Building a superpotential for a sum of two powers, one function at a time

In the continuum in three dimensions, H = −∇² + V(r) (ħ = 1, mass ½), with V(r) = r − 4/r^(3/2). Bound the lowest level E with ℓ = 0 and with ℓ = 1 by factorizing H. Errors are relative to the kinetic energy.

Bounds are rounded outwards (lower ones down, upper ones up). Errors come from the printed numbers, unless stated otherwise.

For ℓ = 0 and any φ(r), let A = d/dr − 1/r + φ. On reduced radial functions H = A†A + L, where L = V + φ′ + 2φ/r − φ², so E ≥ inf L (Barta), as A†A ≥ 0. If the solution of Au = 0 has a finite norm and energy, it gives the upper bound ⟨L⟩. Maximizing inf L is a convex problem. Of 33 candidate terms, each step adds the one that does best and can be rounded and proved in interval arithmetic, with near ties going to the shorter formula. A few of the others, picked by rank, are compared with it, using unrounded and uncertified optima. The tables give each step's bounds, L at a few radii, and the time to round and prove the lower bound. Errors are measured from the middle of the node count's interval.

1. Alone, 1/√r leaves an error of 33%. Using 1/r^(3/4) instead would make it 5.0 times as large. With φ = 4/√r, L = 2/r^(3/2) − 16/r + r ≥ −152, tightest at r ≈ 0.035. Here u = r exp(−8√r).
2. Adding r/√(0.0025 + r²) removes 89% of the error. That gain would be 98% as large with a constant, 82% with e^(−2r) and under 1% with 1/r. With φ = 3.17/√r + 4.3r/√(0.0025 + r²), L = 0.755/r^(3/2) − 10.0489/r + r + 12.9/√(0.0025 + r²) − 27.262√r/√(0.0025 + r²) − 18.49r²/(0.0025 + r²) − 4.3r²/(0.0025 + r²)^(3/2) ≥ −84.4, tightest at r ≈ 0.016 and 0.095. Here u = r exp(−6.34√r − 4.3√(0.0025 + r²)).
3. Adding a constant removes 58% of the error. That gain would be 65% as large with r/(0.25 + r²), 26% with e^(−50r) and under 1% with 1/r. With φ = 2.67/√r + 1.4r/√(0.0025 + r²) + 3.96, L = 0.005/r^(3/2) + 0.7911/r − 21.1464/√r − 15.6816 + r + 4.2/√(0.0025 + r²) − 7.476√r/√(0.0025 + r²) − 11.088r/√(0.0025 + r²) − 1.96r²/(0.0025 + r²) − 1.4r²/(0.0025 + r²)^(3/2) ≥ −79.7, tightest at r ≈ 0.086.
4. Adding 1/(0.05 + r) removes 89% of the error. That gain would be 102% as large with e^(−5r) (which couldn't be rounded and proved). With φ = 2.667/√r − r/√(0.0025 + r²) + 7.37 − 0.1753/(0.05 + r), φ′ = −1.3335/r^(3/2) − 20/(1 + 400r²)^(3/2) + 70.12/(1 + 20r)² and L ≥ −76.72, tightest at r ≈ 0.036 and 0.14.
5. Adding r e^(−25r²) removes 57% of the error. That gain would be 127% as large with r/√(0.25 + r²) (which couldn't be rounded and proved). With φ = 2.68/√r − 1.12r/√(0.0025 + r²) + 7.76 − 0.2033/(0.05 + r) − 1.59r e^(−25r²), φ′ = −1.34/r^(3/2) − 22.4/(1 + 400r²)^(3/2) + 81.32/(1 + 20r)² + 1.59(50r² − 1)e^(−25r²) and L ≥ −76.5, tightest at r ≈ 0.040 and 0.12.

A validated node count gives −76.333593 < E < −76.333592, with a kinetic energy near 230.
step | lower | error | upper | error | L(0.01) | L(0.044) | L(0.098) | L(0.19) | L(0.4) | time
1 | −152 | 33% | −68.1 | 3.6% | 400 | −147 | −98 | −60 | −32 | 10 ms
2 | −84.4 | 3.5% | −76.08 | 0.11% | −54.3 | −75.0 | −83.8 | −76.2 | −61.2 | 60 ms
3 | −79.7 | 1.5% | −76.246 | 0.038% | −78.6 | −75.8 | −79.5 | −74.2 | −64.4 | 0.1 s
4 | −76.72 | 0.17% | −76.3299 | 0.0016% | −75.39 | −76.64 | −76.54 | −76.41 | −72.97 | 0.2 s
5 | −76.5 | 0.072% | −76.33340 | 0.000084% | −76.03 | −76.47 | −76.44 | −76.37 | −76.06 | 0.3 s

Refitting without one term multiplies the final unrounded error by ∞ (1/√r), 8.2 (r/√(0.0025 + r²)), 29 (a constant), 13 (1/(0.05 + r)) and 2.4 (r e^(−25r²)). At step 5 the dual optimum (uncertified), the lowest-energy distribution that these terms can't rule out, puts probabilities 0.0155, 0.2968, 0.6035 and 0.0842 at r ≈ 0.00719, 0.0403, 0.122 and 0.311. Its ⟨r⟩ ≈ 0.112 and ⟨V⟩ ≈ −307 compare with the true 0.115 and −306.

For ℓ = 1, L = V + φ′ + 4φ/r − φ².

1. Alone, 1/√r leaves an error of 21%. Using 1/r^(3/4) instead would make it 1.9 times as large, and using 1/r instead would make it 3.2 times as large. With φ = 2/√r, L = 3/r^(3/2) − 4/r + r ≥ −0.04, tightest at r ≈ 0.88. Here u = r² exp(−4√r).
2. Adding r e^(−0.2r) removes 96% of the error. That gain would be 98% as large with √r. With φ = 1.36/√r + 0.717r e^(−0.2r), L = 0.76/r^(3/2) − 1.8496/r + r + 3.585e^(−0.2r) − 1.95024√r e^(−0.2r) − 0.1434r e^(−0.2r) − 0.514089r²e^(−0.4r) ≥ 0.77, tightest at r ≈ 0.58 and 1.7. Here u = r² exp(−2.72√r + 17.925e^(−0.2r) + 3.585r e^(−0.2r)).
3. Adding e^(−r) removes 54% of the error. That gain would be 89% as large with r/(0.25 + r²). With φ = 1.143/√r + 0.79r e^(−0.2r) + 0.4e^(−r), L = 0.0005/r^(3/2) − 1.306449/r + r + 3.95e^(−0.2r) − 1.80594√r e^(−0.2r) − 0.158r e^(−0.2r) − 0.6241r²e^(−0.4r) + 1.6e^(−r)/r − 0.9144e^(−r)/√r − 0.4e^(−r) − 0.632r e^(−1.2r) − 0.16e^(−2r) ≥ 0.787, tightest at r ≈ 0.56 and 1.6.

A validated node count gives 0.801391 < E < 0.801392, with a kinetic energy near 3.97.
step | lower | error | upper | error | L(0.3) | L(0.7) | L(1.2) | L(1.9) | L(3) | time
1 | −0.04 | 21% | 1.22 | 11% | 5.22 | 0.11 | 0.15 | 0.94 | 2.24 | 9 ms
2 | 0.77 | 0.79% | 0.8027 | 0.033% | 1.049 | 0.776 | 0.783 | 0.776 | 1.014 | 40 ms
3 | 0.787 | 0.36% | 0.80205 | 0.017% | 0.840 | 0.791 | 0.793 | 0.793 | 0.992 | 0.1 s

At step 2 the dual optimum (uncertified), the lowest-energy distribution that these terms can't rule out, puts probabilities 0.3737 and 0.6263 at r ≈ 0.5809 and 1.684. Its ⟨r⟩ ≈ 1.27 and ⟨V⟩ ≈ −3.25 compare with the true 1.27 and −3.17.

These factorizations alone put the excitation energy between 77.12 and 77.31.